From DQ towards DQG, one inequality at a time: triplet Se₂ at 4.3 Å, (12e, 8o)

The bond is stretched from 2.17 to 4.3 Å. H is the Coulomb Hamiltonian of 12 electrons in the 8 natural orbitals of a ³B₁g CASSCF/cc-pVDZ solution, with 28 inner orbitals (7 ag, 1 b₁g, 3 b₂g, 3 b₃g, 1 au, 7 b₁u, 3 b₂u, 3 b₃u) kept full. This finite model is defined by its integrals in double precision, and its lower bounds say nothing about the continuum.

Orbitals (D2h labels; main atomic weights):
1 (ag), 2 (b₁u): mainly s (σ); Se 4s 100%
3 (b₂u), 4 (b₃u): π; Se 4p 100%
5 (b₂g), 6 (b₃g): π*; Se 4p 100%
7 (ag): σ; Se 4p 100%
8 (b₁u): σ*; Se 4p 100%

The determinant Φ with occupations |22221120⟩ and unpaired spins up lies at −4799.3256 hartree. E is H's lowest triplet eigenvalue, in millihartree (mEh) from there, and −E will be called the correlation energy. Starting from the DQ lower bound, how much does each short violated inequality of type G buy?

Energy bounds are rounded outwards (lower ones down, upper ones up). The gaps and percentages that follow come from the printed numbers.

⟨H⟩ is linear in the one- and two-electron density matrices (the moments), so its minimum under conditions that every state obeys is a lower bound, here certified in interval arithmetic. The minimizing moments are called the optimum. With annihilators a, occupations n = a†a and their total N, ⟨B†B⟩ ≥ 0 for any linear combination B of monomials aa (D), a†a† (Q) or a†a (G). With S_z = S = 1, the sum rules are ⟨X(N↑ − 7)⟩ = ⟨X(N↓ − 5)⟩ = ⟨XS₊⟩ = 0 for X = 1 or a†a.

Full CI (48 ³B₁g functions) gives a state Ψ with the leading weights |22212111⟩ 0.2387, |22121211⟩ 0.2387, |22221120⟩ 0.1616, |22112220⟩ 0.1459, |22221102⟩ 0.1103, |22112202⟩ 0.1047 and occupations 2.000, 2.000, 1.511, 1.511, 1.489, 1.489, 1.093, 0.908. With such a weight, Φ may lie well above the Hartree–Fock determinant, which would make relative gaps look smaller. Another triplet lies only about 0.28 mEh higher, so an optimum may resemble a mixture of states more than Ψ. Ψ proves E ≤ −261.143 and is numerically exact, so a lower bound's gap to that is its own slack. DQ gives E ≥ −728.6, a gap of 179% of the correlation energy, and DQG gives E ≥ −261.942 (0.31%, in 0.4 s). Each step below finds a few monomials that expose a violation in the last optimum, imposes the condition on all their combinations (a small block of its matrix), and minimizes again. Progress is given as a share of the way from DQ to DQG. Moments are uncertified, and those of the DQ optimum include the occupations 2.000, 2.000, 1.306, 1.306, 1.292, 1.292, 1.414, 1.390.

Step 1. The optimum violates G on orbitals 3, 4 [π] and 5, 6 [π*]. Take B₁ = a†₃↑a₄↑ and B₂ = a†₆↓a₅↓.
rounded mean of | Ψ | DQ
B₁†B₁ = (1−n₃↑)n₄↑ = n₄↑ − n₃↑n₄↑ | 0.120 | 0.205
B₂†B₂ = n₅↓(1−n₆↓) = n₅↓ − n₅↓n₆↓ | 0.120 | 0.000
B₁†B₂ = a†₄↑a₃↑a†₆↓a₅↓ = a†₄↑a†₆↓a₅↓a₃↑ | −0.120 | −0.260
In the last column B₂ has a mean square of about zero, which by Cauchy–Schwarz leaves no room for such a cross term. For B = B₁ + B₂, ⟨B†B⟩ = 0.205 + 0.000 − 2×0.260 = −0.315, against 0.000 in Ψ. Then E ≥ −728.5, up by 0.1, and 0.02% of the way.

Step 2. The optimum violates G on orbitals 3 [π], 6 [π*], 7 [σ] and 8 [σ*]. Take B₁ = a†₇↑a₃↑ and B₂ = a†₈↓a₆↓.
rounded mean of | Ψ | after step 1
B₁†B₁ = n₃↑(1−n₇↑) = n₃↑ − n₃↑n₇↑ | 0.215 | 0.155
B₂†B₂ = n₆↓(1−n₈↓) = n₆↓ − n₆↓n₈↓ | 0.504 | 0.000
B₁†B₂ = a†₃↑a₇↑a†₈↓a₆↓ = −a†₃↑a†₈↓a₇↑a₆↓ | 0.115 | 0.297
In the last column B₂ has a mean square of about zero, which by Cauchy–Schwarz leaves no room for such a cross term. For B = B₁ − B₂, ⟨B†B⟩ = 0.155 + 0.000 − 2×0.297 = −0.439, against 0.489 in Ψ. Then E ≥ −728.5, with no visible gain.

Step 3. The optimum violates G on orbitals 4 [π], 5 [π*], 7 [σ] and 8 [σ*]. Take B₁ = a†₇↑a₄↓ and B₂ = a†₈↑a₅↓.
rounded mean of | Ψ | after step 2
B₁†B₁ = n₄↓(1−n₇↑) = n₄↓ − n₄↓n₇↑ | 0.110 | 0.067
B₂†B₂ = n₅↓(1−n₈↑) = n₅↓ − n₅↓n₈↑ | 0.146 | 0.063
B₁†B₂ = a†₄↓a₇↑a†₈↑a₅↓ = −a†₄↓a†₈↑a₇↑a₅↓ | 0.002 | −0.193
In the last column the cross term's size exceeds the Cauchy–Schwarz limit √(0.067×0.063) = 0.065. For B = B₁ + B₂, ⟨B†B⟩ = 0.067 + 0.063 − 2×0.193 = −0.256, against 0.260 in Ψ. Then E ≥ −728.5, with no visible gain.

Step 4. The optimum violates G on orbitals 5 [π*] and 8 [σ*]. For B = a†₈↓a₅↓, B†B = n₅↓(1−n₈↓) = n₅↓ − n₅↓n₈↓ has the mean 0.504 in Ψ, but −0.168 in that optimum. Then E ≥ −728.4, up by 0.1, and 0.04% of the way.

Step 5. The optimum violates G on orbitals 4 [π], 5 [π*], 7 [σ] and 8 [σ*]. Take B₁ = a†₄↑a₇↓ and B₂ = a†₅↑a₈↓.
rounded mean of | Ψ | after step 4
B₁†B₁ = (1−n₄↑)n₇↓ = n₇↓ − n₄↑n₇↓ | 0.000 | 0.133
B₂†B₂ = (1−n₅↑)n₈↓ = n₈↓ − n₅↑n₈↓ | 0.000 | 0.125
B₁†B₂ = a†₇↓a₄↑a†₅↑a₈↓ = −a†₅↑a†₇↓a₈↓a₄↑ | 0.000 | −0.314
In the last column the cross term's size exceeds the Cauchy–Schwarz limit √(0.133×0.125) = 0.129. For B = B₁ + B₂, ⟨B†B⟩ = 0.133 + 0.125 − 2×0.314 = −0.370, against 0.000 in Ψ. Then E ≥ −728.3, up by 0.1, and 0.1% of the way.

Step 6. The optimum violates G on orbitals 3, 4 [π], 5, 6 [π*], 7 [σ] and 8 [σ*]. Take B₁ = a†₈↓a₇↓, B₂ = a†₃↓a₆↓ and B₃ = a†₅↑a₄↑.
rounded mean of | Ψ | after step 5
B₁†B₁ = n₇↓(1−n₈↓) = n₇↓ − n₇↓n₈↓ | 0.307 | 0.450
B₂†B₂ = (1−n₃↓)n₆↓ = n₆↓ − n₃↓n₆↓ | 0.370 | 0.281
B₃†B₃ = n₄↑(1−n₅↑) = n₄↑ − n₄↑n₅↑ | 0.119 | 0.201
B₁†B₂ = a†₇↓a₈↓a†₃↓a₆↓ = a†₃↓a†₇↓a₈↓a₆↓ | 0.002 | 0.419
B₁†B₃ = a†₇↓a₈↓a†₅↑a₄↑ = a†₅↑a†₇↓a₈↓a₄↑ | 0.000 | 0.203
B₂†B₃ = a†₆↓a₃↓a†₅↑a₄↑ = −a†₅↑a†₆↓a₄↑a₃↓ | 0.000 | −0.171
For B = B₁ − B₂ − B₃, the last column gives ⟨B†B⟩ = 0.450 + 0.281 + 0.201 − 2×0.419 − 2×0.203 − 2×0.171 = −0.654, against 0.792 in Ψ. Then E ≥ −728.3, with no visible gain.

Step 7. The optimum violates G on orbitals 3, 4 [π], 5, 6 [π*], 7 [σ] and 8 [σ*]. Take B₁ = a†₅↓a₄↓, B₂ = a†₇↓a₈↓ and B₃ = a†₆↑a₃↑.
rounded mean of | Ψ | after step 6
B₁†B₁ = n₄↓(1−n₅↓) = n₄↓ − n₄↓n₅↓ | 0.392 | 0.509
B₂†B₂ = (1−n₇↓)n₈↓ = n₈↓ − n₇↓n₈↓ | 0.215 | 0.479
B₃†B₃ = n₃↑(1−n₆↑) = n₃↑ − n₃↑n₆↑ | 0.119 | 0.224
B₁†B₂ = a†₄↓a₅↓a†₇↓a₈↓ = a†₄↓a†₇↓a₈↓a₅↓ | 0.002 | 0.502
B₁†B₃ = a†₄↓a₅↓a†₆↑a₃↑ = −a†₄↓a†₆↑a₅↓a₃↑ | −0.119 | −0.296
B₂†B₃ = a†₈↓a₇↓a†₆↑a₃↑ = a†₆↑a†₈↓a₇↓a₃↑ | 0.000 | 0.138
For B = B₁ − B₂ + B₃, the last column gives ⟨B†B⟩ = 0.509 + 0.479 + 0.224 − 2×0.502 − 2×0.296 − 2×0.138 = −0.660, against 0.484 in Ψ. Then E ≥ −728.2, up by 0.1, and 0.1% of the way.

Step 8. The optimum violates G on orbitals 3, 4 [π], 5, 6 [π*], 7 [σ] and 8 [σ*]. Take B₁ = a†₅↓a₄↓, B₂ = a†₇↓a₈↓ and B₃ = a†₃↓a₆↓.
rounded mean of | Ψ | after step 7
B₁†B₁ = n₄↓(1−n₅↓) = n₄↓ − n₄↓n₅↓ | 0.392 | 0.509
B₂†B₂ = (1−n₇↓)n₈↓ = n₈↓ − n₇↓n₈↓ | 0.215 | 0.483
B₃†B₃ = (1−n₃↓)n₆↓ = n₆↓ − n₃↓n₆↓ | 0.370 | 0.453
B₁†B₂ = a†₄↓a₅↓a†₇↓a₈↓ = a†₄↓a†₇↓a₈↓a₅↓ | 0.002 | 0.480
B₁†B₃ = a†₄↓a₅↓a†₃↓a₆↓ = −a†₃↓a†₄↓a₆↓a₅↓ | −0.261 | −0.444
B₂†B₃ = a†₈↓a₇↓a†₃↓a₆↓ = a†₃↓a†₈↓a₇↓a₆↓ | −0.002 | 0.059
For B = B₁ − B₂ + B₃, the last column gives ⟨B†B⟩ = 0.509 + 0.483 + 0.453 − 2×0.480 − 2×0.444 − 2×0.059 = −0.521, against 0.455 in Ψ. Then E ≥ −728.1, up by 0.1, and 0.1% of the way.

Step 9. The optimum violates G on orbitals 4 [π] and 6 [π*]. For B = a†₄↑a₆↓, B†B = (1−n₄↑)n₆↓ = n₆↓ − n₄↑n₆↓ has the rounded mean 0.000 in Ψ, but −0.164 in that optimum. Then E ≥ −728.1, with no visible gain.

Step 10. The optimum violates G on orbitals 3, 4 [π], 5, 6 [π*], 7 [σ] and 8 [σ*]. Take B₁ = a†₆↓a₃↓, B₂ = a†₅↓a₄↓ and B₃ = a†₇↓a₈↓.
rounded mean of | Ψ | after step 9
B₁†B₁ = n₃↓(1−n₆↓) = n₃↓ − n₃↓n₆↓ | 0.392 | 0.507
B₂†B₂ = n₄↓(1−n₅↓) = n₄↓ − n₄↓n₅↓ | 0.392 | 0.506
B₃†B₃ = (1−n₇↓)n₈↓ = n₈↓ − n₇↓n₈↓ | 0.215 | 0.484
B₁†B₂ = a†₃↓a₆↓a†₅↓a₄↓ = −a†₃↓a†₅↓a₆↓a₄↓ | 0.000 | −0.287
B₁†B₃ = a†₃↓a₆↓a†₇↓a₈↓ = a†₃↓a†₇↓a₈↓a₆↓ | 0.002 | 0.423
B₂†B₃ = a†₄↓a₅↓a†₇↓a₈↓ = a†₄↓a†₇↓a₈↓a₅↓ | 0.002 | 0.409
For B = B₁ + B₂ − B₃, the last column gives ⟨B†B⟩ = 0.507 + 0.506 + 0.484 − 2×0.287 − 2×0.423 − 2×0.409 = −0.741, against 0.991 in Ψ. Then E ≥ −727.8, up by 0.3, and 0.2% of the way.

Some later steps, taken in the same way:
step | type | the block's lowest eigenvalue | E ≥ | of the way | gap over −E
15 | G | −0.098 | −727.4 | 0.3% | 179%
20 | G | −0.073 | −727.2 | 0.3% | 178%
30 | G | −0.033 | −726.7 | 0.4% | 178%
40 | G | −0.0020 | −726.5 | 0.5% | 178%

At step 10, withdrawing the block of step 1, 2, 3, 4, 5, 6, 7, 8, 9 or 10 would cost 0.1, 0.2, 0.1, under 0.1, 0.1, under 0.1, under 0.1, 0.2, under 0.1 or 0.3 mEh. After step 40, the whole matrix still has an eigenvalue of −0.81 in G.